Ising asymmetric ladder, with J₁, J₂, J₃, J₄, J₅, J₆ and h

Each cell of an infinite asymmetric ladder has spins a and b, each ±1. A prime marks a spin of the previous cell, and a double prime one of the cell before that. The energy is the sum over cells of w = J₁ab + J₂aa′ + J₃bb′ + J₄ab′ + J₅aba′b′ + J₆aa″ − h(a + b). Bound the least energy per cell, E₀, over all sequences, for (J₁, J₂, J₃, J₄, J₅, J₆, h) = (1, −3, 4, 4, 4, 7, 10), (9, −1, 7, 1, 5, 3, 1) and (−1, 4, 3, 2, −1, 1, 8).

Write a cell (a, b) as U = ++, X = +−, Y = −+ or D = −−. A sequence is a walk v → v′ on 16 states, the last two cells, and w(x) is the cost of appending x. For any function u, u(v′) − u(v) telescopes, so E₀ ≥ min [w + u(v′) − u(v)] over all steps. Any cycle's mean cost is an upper bound, and the best u reaches the minimum mean cycle.

For (1, −3, 4, 4, 4, 7, 10), no step is cheaper than appending U to YX, so E₀ ≥ 1 − 3 − 4 − 4 − 4 − 7 − 20 = −41. Let fₖ(v) = min [w + fₖ₋₁(v′)], with f₀ = 0, be the least cost of k steps from v.

v | w(U) | w(X) | w(Y) | w(D) | f₁ | f₂ | f₃ | f₄
UU | −3 | −1 | −9 | 13 | −9 | −28 | −37 | −60
UX | −27 | 7 | −1 | 21 | −27 | −36 | −55 | −64
UY | −5 | 13 | −7 | −1 | −7 | −28 | −51 | −70
UD | −13 | 5 | −15 | 23 | −15 | −36 | −57 | −76
XU | −3 | −1 | −9 | 13 | −9 | −28 | −37 | −60
XX | −27 | 7 | −1 | 21 | −27 | −36 | −55 | −64
XY | −5 | 13 | −7 | −1 | −7 | −28 | −51 | −70
XD | −13 | 5 | −15 | 23 | −15 | −36 | −57 | −76
YU | −17 | −15 | 5 | 27 | −17 | −42 | −51 | −70
YX | −41 | −7 | 13 | 35 | −41 | −50 | −69 | −78
YY | −19 | −1 | 7 | 13 | −19 | −42 | −61 | −70
YD | −27 | −9 | −1 | 37 | −27 | −50 | −69 | −78
DU | −17 | −15 | 5 | 27 | −17 | −42 | −51 | −70
DX | −41 | −7 | 13 | 35 | −41 | −50 | −69 | −78
DY | −19 | −1 | 7 | 13 | −19 | −42 | −61 | −70
DD | −27 | −9 | −1 | 37 | −27 | −50 | −69 | −78

Cutting the walk into free pieces of k steps gives E₀ ≥ min fₖ/k = −41, −25, −23, −39/2. Karp's algorithm finds the cycle (UXUYD), which gives E₀ ≤ −79/5, leaving gaps of 48%, 17%, 14%, 7.0%. Gaps are relative to the full range of the energy per cell, from the minimum to the maximum mean cycle, 264/5. Take u = min [fₖ + (79/5)k] over k = 0 to 4. Then no excess Δ = w + u(v′) − u(v) + 79/5 is negative:

v | u | Δ(U) | Δ(X) | Δ(Y) | Δ(D)
UU | 0 | 64/5 | 18/5 | 0 | 16
UX | −56/5 | 0 | 114/5 | 96/5 | 176/5
UY | −34/5 | 36/5 | 52/5 | 2 | 0
UD | −64/5 | 26/5 | 42/5 | 0 | 30
XU | 0 | 64/5 | 18/5 | 0 | 16
XX | −56/5 | 0 | 114/5 | 96/5 | 176/5
XY | −34/5 | 36/5 | 52/5 | 2 | 0
XD | −64/5 | 26/5 | 42/5 | 0 | 30
YU | −52/5 | 46/5 | 0 | 122/5 | 202/5
YX | −126/5 | 0 | 114/5 | 236/5 | 316/5
YY | −68/5 | 0 | 16/5 | 114/5 | 104/5
YD | −108/5 | 0 | 16/5 | 114/5 | 264/5
DU | −52/5 | 46/5 | 0 | 122/5 | 202/5
DX | −126/5 | 0 | 114/5 | 236/5 | 316/5
DY | −68/5 | 0 | 16/5 | 114/5 | 104/5
DD | −108/5 | 0 | 16/5 | 114/5 | 264/5

Δ vanishes along YD → DU → UX → XU → UY → YD, which repeats (UXUYD), so E₀ = (J₁ + J₂ − 3J₃ − 3J₄ − 3J₅ − 3J₆ − 2h)/5 = −79/5. No other cycle ties. A cheapest fault, …(UXUYD) UXUYYUXUYD (UXUYD)…, pays 2 on UY → YY. Now vary h ≥ 0 alone. As E₀ is concave, certificates at the crossings and limits (not shown) prove the whole table.

a ground state | E₀ | range
(UYDX) | −15 | 0 ≤ h ≤ 8
(UXUYD) | (−59 − 2h)/5 | 8 ≤ h ≤ 11
(UXUYY) | (−37 − 4h)/5 | 11 ≤ h ≤ 17
(UX) | −4 − h | 17 ≤ h ≤ 21
(U) | 17 − 2h | h ≥ 21

For (9, −1, 7, 1, 5, 3, 1), no step is cheaper than appending Y to UD, so E₀ ≥ −9 − 1 − 7 + 1 − 5 − 3 = −24.

v | w(U) | w(X) | w(Y) | w(D) | f₁ | f₂ | f₃ | f₄ | f₅
UU | 22 | −18 | −10 | 6 | −18 | −30 | −40 | −54 | −66
UX | −4 | 4 | −12 | 12 | −12 | −22 | −36 | −48 | −58
UY | 14 | −6 | −2 | −6 | −6 | −24 | −36 | −46 | −64
UD | 8 | −4 | −24 | 20 | −24 | −36 | −46 | −64 | −76
XU | 22 | −18 | −10 | 6 | −18 | −30 | −40 | −54 | −66
XX | −4 | 4 | −12 | 12 | −12 | −22 | −36 | −48 | −58
XY | 14 | −6 | −2 | −6 | −6 | −24 | −36 | −46 | −64
XD | 8 | −4 | −24 | 20 | −24 | −36 | −46 | −64 | −76
YU | 16 | −24 | −4 | 12 | −24 | −36 | −46 | −60 | −72
YX | −10 | −2 | −6 | 18 | −10 | −28 | −40 | −50 | −64
YY | 8 | −12 | 4 | 0 | −12 | −22 | −40 | −52 | −62
YD | 2 | −10 | −18 | 26 | −18 | −30 | −40 | −58 | −70
DU | 16 | −24 | −4 | 12 | −24 | −36 | −46 | −60 | −72
DX | −10 | −2 | −6 | 18 | −10 | −28 | −40 | −50 | −64
DY | 8 | −12 | 4 | 0 | −12 | −22 | −40 | −52 | −62
DD | 2 | −10 | −18 | 26 | −18 | −30 | −40 | −58 | −70

So E₀ ≥ min fₖ/k = −24, −18, −46/3, −16, −76/5. Karp's algorithm finds the cycle (UXYDYX), which gives E₀ ≤ −38/3, leaving gaps of 29%, 14%, 6.9%, 8.6%, 6.6%. Gaps are relative to the full range, 116/3. Take u = min [fₖ + (38/3)k] over k = 0 to 5. Then no excess Δ = w + u(v′) − u(v) + 38/3 is negative:

v | u | Δ(U) | Δ(X) | Δ(Y) | Δ(D)
UU | −16/3 | 104/3 | 0 | 22/3 | 32/3
UX | 0 | 10/3 | 50/3 | 0 | 34/3
UY | −2/3 | 16 | 14/3 | 28/3 | 0
UD | −40/3 | 68/3 | 58/3 | 0 | 116/3
XU | −16/3 | 104/3 | 0 | 22/3 | 32/3
XX | 0 | 10/3 | 50/3 | 0 | 34/3
XY | −2/3 | 16 | 14/3 | 28/3 | 0
XD | −40/3 | 68/3 | 58/3 | 0 | 116/3
YU | −34/3 | 104/3 | 0 | 58/3 | 68/3
YX | −8/3 | 0 | 40/3 | 26/3 | 20
YY | −2 | 34/3 | 0 | 50/3 | 22/3
YD | −22/3 | 32/3 | 22/3 | 0 | 116/3
DU | −34/3 | 104/3 | 0 | 58/3 | 68/3
DX | −8/3 | 0 | 40/3 | 26/3 | 20
DY | −2 | 34/3 | 0 | 50/3 | 22/3
DD | −22/3 | 32/3 | 22/3 | 0 | 116/3

Δ vanishes along YX → XU → UX → XY → YD → DY → YX, which repeats (UXYDYX), so E₀ = (J₂ + J₄ − J₁ − 3J₃ − J₅ − J₆)/3 = −38/3. No other cycle ties. A cheapest fault, …(UXYDYX) UXUXYDYX (UXYDYX)…, pays 10/3 on UX → XU. Now vary J₅ alone.

a ground state | E₀ | range
(XXYY) | J₅ − 12 | J₅ ≤ 1/4
(UXYYX) | (J₅ − 59)/5 | 1/4 ≤ J₅ ≤ 3/2
(UXYDYX) | (−33 − J₅)/3 | 3/2 ≤ J₅ ≤ 15/2
(UX) | −6 − J₅ | J₅ ≥ 15/2

For (−1, 4, 3, 2, −1, 1, 8), no step is cheaper than appending U to YD, so E₀ ≥ −1 − 4 − 3 − 2 − 1 − 1 − 16 = −28.

v | w(U) | w(X) | w(Y) | w(D) | f₁ | f₂ | f₃ | f₄
UU | −8 | 6 | −2 | 4 | −8 | −22 | −32 | −42
UX | −16 | 6 | −6 | 16 | −16 | −24 | −38 | −48
UY | −14 | −4 | 4 | 14 | −14 | −24 | −34 | −46
UD | −26 | 0 | 4 | 22 | −26 | −36 | −46 | −58
XU | −8 | 6 | −2 | 4 | −8 | −22 | −32 | −42
XX | −16 | 6 | −6 | 16 | −16 | −24 | −38 | −48
XY | −14 | −4 | 4 | 14 | −14 | −24 | −34 | −46
XD | −26 | 0 | 4 | 22 | −26 | −36 | −46 | −58
YU | −10 | 4 | 0 | 6 | −10 | −20 | −32 | −42
YX | −18 | 4 | −4 | 18 | −18 | −26 | −40 | −50
YY | −16 | −6 | 6 | 16 | −16 | −26 | −36 | −48
YD | −28 | −2 | 6 | 24 | −28 | −38 | −48 | −60
DU | −10 | 4 | 0 | 6 | −10 | −20 | −32 | −42
DX | −18 | 4 | −4 | 18 | −18 | −26 | −40 | −50
DY | −16 | −6 | 6 | 16 | −16 | −26 | −36 | −48
DD | −28 | −2 | 6 | 24 | −28 | −38 | −48 | −60

So E₀ ≥ min fₖ/k = −28, −19, −16, −15. Karp's algorithm finds the cycle (UUD), which gives E₀ ≤ −32/3, leaving gaps of 50%, 24%, 15%, 13%. Gaps are relative to the full range, 104/3. Take u = min [fₖ + (32/3)k] over k = 0 to 4. Then no excess Δ = w + u(v′) − u(v) + 32/3 is negative:

v | u | Δ(U) | Δ(X) | Δ(Y) | Δ(D)
UU | −2/3 | 8/3 | 34/3 | 6 | 0
UX | −6 | 0 | 50/3 | 22/3 | 52/3
UY | −10/3 | 0 | 2 | 38/3 | 32/3
UD | −46/3 | 0 | 18 | 74/3 | 92/3
XU | −2/3 | 8/3 | 34/3 | 6 | 0
XX | −6 | 0 | 50/3 | 22/3 | 52/3
XY | −10/3 | 0 | 2 | 38/3 | 32/3
XD | −46/3 | 0 | 18 | 74/3 | 92/3
YU | 0 | 0 | 26/3 | 22/3 | 4/3
YX | −8 | 0 | 50/3 | 34/3 | 64/3
YY | −16/3 | 0 | 2 | 50/3 | 44/3
YD | −52/3 | 0 | 18 | 86/3 | 104/3
DU | 0 | 0 | 26/3 | 22/3 | 4/3
DX | −8 | 0 | 50/3 | 34/3 | 64/3
DY | −16/3 | 0 | 2 | 50/3 | 44/3
DD | −52/3 | 0 | 18 | 86/3 | 104/3

Δ vanishes along UD → DU → UU → UD, which repeats (UUD), so E₀ = (3J₁ − J₂ − J₃ − J₄ + 3J₅ − J₆ − 2h)/3 = −32/3. No other cycle ties. A cheapest fault, …(UUD) UD (UUD)…, pays 4/3 on DU → UD. Now vary J₄ alone.

a ground state | E₀ | range
(U) | J₄ − 10 | J₄ ≤ 0
(UUD) | (−30 − J₄)/3 | 0 ≤ J₄ ≤ 3
(UD) | −8 − J₄ | J₄ ≥ 3